Casimir bounds for Mn₇ as a 7-site fragment of the simple cubic lattice

Site 1 is Mn³⁺ (s = 2); sites 2, 4, 5, 6, 7 are Mn²⁺ (s = 5/2); site 3 is Mn⁴⁺ (s = 3/2). H = Σ J Sᵢ·Sⱼ over 7 bonds (model values, cm⁻¹):
J = 40 on 1–3
J = 4 on 3–4
J = 2 on 2–4, 4–5, 4–7
J = 1 on 2–6, 6–7
Bound E₀, the lowest of its 155,520 energies, by splitting H into solvable pieces.

Bounds are rounded outwards (lower ones down, upper ones up). Gaps, the slack and its shares come from the printed numbers.

If H is a sum of pieces, E₀ is at least the sum of their lowest eigenvalues. S(A) sums the spins on the sites A, so S(A)² = Σ s(s+1) + 2Σ Sᵢ·Sⱼ. Two such spins of sizes a and b, coupled to c (written a ⊗ b → c), have S(A)·S(B) = [c(c+1) − a(a+1) − b(b+1)]/2. Images are under (2 7).

Minimizing each bond, E₀ ≥ −40×(3/2)×(2 + 1) − 3×2×(5/2)×(5/2 + 1) − 2×(5/2)×(5/2 + 1) − 4×(3/2)×(5/2 + 1) = −271. That would need S₄·S(2,3,5,7) = −3×8.75 − 5.25 = −31.5, below its minimum −25.

A star is a site with some of its neighbours. A linear program shares the couplings among stars:
  2 S₄·S(2,3,5,7) ≥ −2×(5/2)×(9 + 1) = −50
  2 S₃·S(1,4) ≥ −2×(3/2)×(9/2 + 1) = −16.5
  S₆·S(2,7) ≥ −(5/2)×(5 + 1) = −15
  38 S₁·S₃ ≥ −38×(3/2)×(2 + 1) = −171
Pairs in several pieces get their full J: 38 + 2 = 40 on 1–3; 2×2 = 4 on 3–4. So E₀ ≥ −50 − 16.5 − 15 − 171 = −252.5. Bicliques such as S(2,7)·S(4,6) gain nothing.

Any state's mean energy bounds E₀ from above. A collinear state with 2, 3, 5, 7 down satisfies every bond and gives −120 − 15 − 3×12.5 − 2×6.25 = −185. In a coupled state Sᵢ acts as gᵢS(A) (projection theorem), with g = 1 at first. Joining A to B adds the energy K times the product S(A)·S(B), where K = Σ J gᵢgⱼ over the bonds between them:
  Align S(2,5,7) to 15/2: g = 1/3.
  Align S(4,6) to 5: g = 1/2.
  S₁ with S₃, 2 ⊗ 3/2 → 1/2: product (0.75 − 6 − 3.75)/2 = −4.5, K = 40, energy −180; g scales by (6 − 4.5)/0.75 = 2 and −1.
  S(1,3) with S(2,5,7), 1/2 ⊗ 15/2 → 7: product (56 − 0.75 − 63.75)/2 = −4.25, K = 0, energy 0; g scales by (0.75 − 4.25)/56 = −1/16 and 17/16.
  S(1,2,3,5,7) with S(4,6), 7 ⊗ 5 → 2: product (6 − 56 − 30)/2 = −40, K = 3×2×(17/48)×(1/2) + 2×1×(17/48)×(1/2) + 4×(1/16)×(1/2) = 37/24, energy −185/3.
So E₀ ≤ −180 − 185/3 = −725/3, with S = 2.

method | certified E₀ | relative gap to −244.19
7 bonds | ≥ −271.00 | 11%
+ 15 stars | ≥ −252.50 | 3.4%
+ 1 biclique | ≥ −252.50 | 3.4%
+ mixtures of S(A)², S(B)², S(A)·S(B) (0.1 s) | ≥ −252.50 | 3.4%
SDP, ⟨O†O⟩ ≥ 0 for O linear in the spins (16 moments, <0.1 s) | ≥ −282.65 | 16%
SDP, O quadratic (167 moments, 0.1 s) | ≥ −244.38 | 0.078%
collinear | ≤ −185.00 | 24%
coupled | ≤ −241.66 | 1.0%
matrix-product state (24 multiplets kept, S = 2, 1 s) | ≤ −244.19 | 0

Uncertified ⟨Sᵢ·Sⱼ⟩, averaged over images, in the matrix-product state (coupled state in brackets): −4.45 (−4.50) on 1–3, −6.96 (−7.08) on 2–4, −7.33 (−7.08) on 2–6, −2.30 (−1.25) on 3–4, −7.15 (−7.08) on 4–5. The last split's slack, −244.19 + 252.5 = 8.31, divides among its pieces by how far their means in that state (from unrounded correlations) exceed their minima:
piece | mean | minimum | share with images
2 S₄·S(2,3,5,7) | −46.75 | −50 | 39%
2 S₃·S(1,4) | −13.5 | −16.5 | 36%
38 S₁·S₃ | −169.28 | −171 | 21%
S₆·S(2,7) | −14.66 | −15 | 4%